Choosing moments to bound the energy of biphenylene in the Pariser–Parr–Pople model

The molecule is C₁₂H₈, with the SMILES C1=CC=C2C(=C1)C1=CC=CC=C21. Its 12 carbons, numbered in that order, have one π orbital each, and the 14 bonds are 1–2–3–4–5–6, 7–8–9–10–11–12, 1–6, 4–12, 5–7 and 7–12. The Hamiltonian is H = −t Σ hᵢⱼ + U Σ nᵢ↑nᵢ↓ + Σ Vᵢⱼ(nᵢ − 1)(nⱼ − 1), where hᵢⱼ = Σσ (c†ᵢσ cⱼσ + h.c.) hops along a bond. Here t = 2.4 eV and U = 11.26 eV. The geometry is idealized as flat, with bonds of 1.4 Å and regular rings. The last sum has each pair of atoms once. At r Å apart, Vᵢⱼ is Ohno's form U/√(1 + (Ur/14.4)²) rounded to 0.01 eV, which at the shortest distances gives 7.59 eV at 1.40 Å, 6.11 eV at 1.98 Å and 5.25 eV at 2.425 Å.

E₀ is the lowest energy of this finite lattice model with 12 π electrons. Which of 11 families of constraints raise a lower bound on it most?

Bounds are rounded outwards (lower ones down, upper ones up). Unless stated otherwise, gaps and percentages come from the printed numbers.

The Hückel levels are ±6.0770, ±4.3247, ±3.2335, ±2.9928, ±2.1105 and ±1.0681 eV, so 12 free electrons close a shell below a gap of 2.1362 eV, at a total of −39.61 eV. With the interaction, the best determinant found gives E₀ ≤ −27.291 eV, and a Lanczos vector of spin 0 over 853,776 determinants gives E₀ ≤ −29.003 eV. Their difference, 1.712 eV, serves as the correlation energy.

A ground state makes the matrix ⟨A†B⟩ positive semidefinite for A, B in any list of operators, and has ⟨A†(Σnᵢ − 12)⟩ = 0, so the least ⟨H⟩ under these conditions is a lower bound. The first list has 1, cᵢσ, nᵢ, nᵢ↑nᵢ↓, cᵢ↑cᵢ↓, the spins Sᵢ and their adjoints. Averaging over spin rotations, particle–hole conjugation and the four permutations of the atoms that preserve H leaves 99 unknown moments, and the bound is −39.614 eV, which up to rounding is no better than dropping the interaction. No state has the optimal moments found. They make atom 1 empty, single and double with probabilities p₀ = 0.000, p₁ = 1.000 and p₂ = 0.000, for which Cauchy–Schwarz limits √(⟨h₁₂⟩² + ⟨h₁₆⟩²) to √(8p₁)(√p₀ + √p₂) = 0.00, yet they have √(1.381² + 1.242²) = 1.86.

At atom 4 the equations of motion are
  [c₄↑, H] = −2.4c₃↑ − 2.4c₅↑ − 2.4c₁₂↑ + 11.26n₄↓c₄↑ + φc₄↑,
  [n₄↓c₄↑, H] = 11.26n₄↓c₄↑ + φn₄↓c₄↑ − 2.4(n₄↓c₃↑ − S⁻₄c₃↓ + c†₃↓c₄↑c₄↓) − 2.4(n₄↓c₅↑ − S⁻₄c₅↓ + c†₅↓c₄↑c₄↓) − 2.4(n₄↓c₁₂↑ − S⁻₄c₁₂↓ + c†₁₂↓c₄↑c₄↓),
where φ = 7.59(n₃ − 1) + 7.59(n₅ − 1) + 7.59(n₁₂ − 1) + 6.11(n₇ − 1) + … is the potential of the other atoms.
They suggest some of these 11 candidates, each taken together with adjoints, spin-rotated images and i ↔ j:
- Hubbard operators: nᵢ↓cᵢ↑ on the 12 atoms
- bond hops: c†ᵢσ cⱼσ′ on the 14 bonds
- bond pairs: cᵢσ cⱼσ′ on the 14 bonds
- spin-dressed electrons: Sᶻᵢcⱼ↑ + S⁻ᵢcⱼ↓ on the 14 bonds
- charge-dressed electrons: nᵢcⱼ↑ on the 14 bonds
- pair-dressed holes: c†ⱼ↓cᵢ↑cᵢ↓ on the 14 bonds
- spin-3/2 operators: S⁺ᵢcⱼ↓ on the 14 bonds
- spin twists: Sᵢ×Sⱼ on the 14 bonds
- distant spin dressings: Sᶻᵢcₖ↑ + S⁻ᵢcₖ↓ on the 18 pairs i, k two bonds apart
- distant charge dressings: nᵢcₖ↑ on the 18 pairs i, k two bonds apart
- three-site operators: the spin-½ parts of c†cc, one factor per atom, on the 20 connected triples

Each round tries every candidate left. The table gives the share of the remaining gap that it closes, and the best is kept. A row ends when its family is kept. We stop after six rounds. Figures for sets whose bounds aren't printed use unrounded values.

candidate | round 1 | round 2 | round 3 | round 4 | round 5 | round 6
Hubbard operators | 44% | 22% | 39%
bond hops | 72%
bond pairs | 20% | 3% | 8% | 8% | 5% | 4%
spin-dressed electrons | 0% | 25% | 30% | 14% | 23% | 30%
charge-dressed electrons | 34% | 14% | 21% | 32%
pair-dressed holes | 20% | 10% | 14% | 18% | 23% | 22%
spin-3/2 operators | 0% | 0.4% | 0% | 0% | 0% | 0%
spin twists | 0% | 0% | 0% | 0.1% | 0.4% | 0.3%
distant spin dressings | 0% | 2% | 4% | 7% | 12% | 13%
distant charge dressings | 0% | 0.2% | 9% | 10% | 29%
three-site operators | 0% | 38%

round | added | moments | largest block | seconds for the kept set | E₀ ≥ | gap/correlation energy
1 | bond hops | 243 | 9 | 0.3 | −31.985 | 174%
2 | three-site operators | 971 | 33 | 3.4 | −30.849 | 108%
3 | Hubbard operators | 1118 | 36 | 4.1 | −30.129 | 66%
4 | charge-dressed electrons | 1524 | 43 | 8.4 | −29.774 | 45%
5 | distant charge dressings | 2118 | 52 | 16 | −29.549 | 32%
6 | spin-dressed electrons | 2618 | 59 | 27 | −29.385 | 22%

The three-site operators work together with the bond hops: they raise the bound by under 0.001 eV in round 1, but by 1.136 eV in round 2. Once the bond hops are in, the gain from Hubbard operators falls from 4.643 eV to 0.648 eV. Leaving one family out of the final set multiplies its gap by 1.50 (bond hops), 2.2 (three-site operators), 2.0 (Hubbard operators), 2.2 (charge-dressed electrons), 1.56 (distant charge dressings) and 1.43 (spin-dressed electrons).

Here are some uncertified moments of the optima found, beside the symmetry-averaged trial state's. Some spin correlations are left out.

moment | round 1 | round 2 | round 6 | trial state
⟨n₁↑n₁↓⟩ | 0.172 | 0.163 | 0.193 | 0.200
⟨n₃↑n₃↓⟩ | 0.160 | 0.161 | 0.193 | 0.200
⟨n₄↑n₄↓⟩ | 0.149 | 0.160 | 0.198 | 0.204
⟨h₁₂⟩ | 1.293 | 1.259 | 1.310 | 1.339
⟨h₁₆⟩ | 1.230 | 1.223 | 1.197 | 1.195
⟨h₃₄⟩ | 1.259 | 1.271 | 1.307 | 1.334
⟨h₄₅⟩ | 1.024 | 1.030 | 1.049 | 1.107
⟨h₄,₁₂⟩ | 0.822 | 0.666 | 0.524 | 0.424
⟨S₁·S₂⟩ | – | – | −0.243 | −0.246
⟨S₁·S₆⟩ | – | – | −0.204 | −0.196
⟨S₃·S₄⟩ | – | – | −0.243 | −0.244
⟨S₄·S₅⟩ | – | – | −0.158 | −0.169
⟨S₄·S₁₂⟩ | – | – | −0.053 | −0.031

With the multipliers checked in interval arithmetic, the families kept give −29.385 ≤ E₀ ≤ −29.003 eV. For the plain Hubbard model on the same graph, in units of t, here is the bracket with the first list and Hubbard operators, and the share of it that one more family closes.

model | Hubbard, U = 1t | Hubbard, U = 2t | Hubbard, U = 4t
E₀ ≤ | −13.703 | −11.307 | −7.782
E₀ ≥ | −13.861 | −11.826 | −8.972
bond hops | 0% | 0% | 0%
bond pairs | 0% | 0% | 0%
spin-dressed electrons | 51% | 54% | 51%
charge-dressed electrons | 19% | 18% | 18%
pair-dressed holes | 9% | 8% | 6%
spin-3/2 operators | 0% | 0% | 0%
spin twists | 0% | 0% | 0%
distant spin dressings | 32% | 29% | 24%
distant charge dressings | 14% | 9% | 4%
three-site operators | 15% | 14% | 14%